Three strictly correlated electrons in a dot of 9 squares

In the continuous plane, the density ρ is constant on unit squares, listed with their lowest corners: A (2,0) 0.4, B (2,1) 0.2, C (4,1) 0.35, D (5,1) 0.5, E (0,2) 0.45, F (1,2) 0.2, G (2,2) 0.1, H (3,2) 0.3, J (4,2) 0.5. Pairs at distance d repel with w = 1/d. V is the least mean repulsion of any plan, a joint distribution of the 3 positions with density ρ.

Bounds on V are rounded outwards (lower ones down, upper ones up). Gaps come from the printed numbers.

With ∫rρ = (9.9, 5.65) and ∫r²ρ = 53.600, the mean d² of a pair is at most (53.600 − 129.933/3) ≈ 10.29, which would need a fixed centre of mass. As w is falling and convex in d², V ≥ 0.935.

A plan on cell centres becomes a continuous one, with the same distances, when all particles slide together across their cells. This one gives V ≤ 1.237:
probability | cells | d² | repulsion, rounded
0.05 | ACE | 5, 8, 17 | 0.447 + 0.354 + 0.243 = 1.044
0.05 | ACF | 5, 5, 10 | 0.447 + 0.447 + 0.316 = 1.210
0.1 | ACG | 5, 4, 5 | 0.447 + 0.500 + 0.447 = 1.394
0.05 | ADH | 10, 5, 5 | 0.316 + 0.447 + 0.447 = 1.210
0.15 | AEJ | 8, 8, 16 | 0.354 + 0.354 + 0.250 = 0.958
0.2 | BDJ | 9, 5, 2 | 0.333 + 0.447 + 0.707 = 1.487
0.15 | CEH | 17, 2, 9 | 0.243 + 0.707 + 0.333 = 1.283
0.1 | DEH | 26, 5, 9 | 0.196 + 0.447 + 0.333 = 0.976
0.15 | DFJ | 17, 2, 9 | 0.243 + 0.707 + 0.333 = 1.283

For a lower bound, take any plan and round each coordinate up or down at random, independently and without bias, to a mesh of spacing h. That adds a variance of h²/6 on average, so if w″ ≤ κ the repulsion rises by at most κh²/6 for each pair and axis, or κh² in all. Lowering 1/d to (3c² − d²)/(2c³) for d < c makes κ = 2/c³. Whatever the plan, each cell's weight goes equally to its corners, giving node occupations m. So for any potential u on the nodes, the rounded plan costs at least the mesh bound, Σmu + min(repulsion − Σu), minimized over all their configurations. For h = 1 and c = 2.6, with an optimal u rounded:
y = 0, x = 2, 3: m = 0.1, 0.1; u = 0.149, 0.208
y = 1, x = 2, 3, 4, 5, 6: m = 0.15, 0.15, 0.0875, 0.2125, 0.125; u = 0.284, 0.365, 0.374, 0.307, 0.143
y = 2, x = 0, 1, 2, 3, 4, 5, 6: m = 0.1125, 0.1625, 0.125, 0.15, 0.2875, 0.3375, 0.125; u = 0.015, 0.156, 0.325, 0.432, 0.433, 0.346, 0.177
y = 3, x = 0, 1, 2, 3, 4, 5: m = 0.1125, 0.1625, 0.075, 0.1, 0.2, 0.125; u = 0, 0.123, 0.235, 0.333, 0.333, 0.266
Rounded down, Σmu is 0.8155 and the minimum is 0.1959, with particles at (0, 2), (4, 2) and (4, 2).

Finer meshes, with upper bounds from sliding plans across cells of side h (the best of which stands for V in gap/V), give
h | nodes | c | mesh bound | κh², rounded up | V ≥ | V ≤ | gap/V | time
1 | 20 | 2.6 | 1.011 | 0.114 | 0.897 | 1.237 | 31% | 0.03 s
1/2 | 57 | 2.2 | 1.074 | 0.047 | 1.027 | 1.133 | 9.5% | 0.06 s
1/3 | 112 | 2.1 | 1.085 | 0.024 | 1.061 | 1.120 | 5.3% | 0.2 s
1/4 | 185 | 2 | 1.094 | 0.016 | 1.078 | 1.116 | 3.4% | 0.7 s
1/6 | 385 | 1.9 | 1.1014 | 0.0081 | 1.0933 | 1.1127 | 1.7% | 6 s

Averages over the finest plan (uncertified):
one electron in | the others' centre | nearest neighbour
A, around (2.5, 0.5) | (3.6, 2.3) | 2.5
B, around (2.5, 1.5) | (3.7, 2.1) | 2.3
C, around (4.5, 1.5) | (2.6, 2.2) | 1.9
D, around (5.5, 1.5) | (2.7, 2.0) | 2.0
E, around (0.5, 2.5) | (4.1, 1.8) | 3.1
F, around (1.5, 2.5) | (4.5, 1.6) | 2.8
G, around (2.5, 2.5) | (3.6, 1.3) | 2.3
H, around (3.5, 2.5) | (3.3, 1.5) | 2.1
J, around (4.5, 2.5) | (2.7, 1.6) | 2.1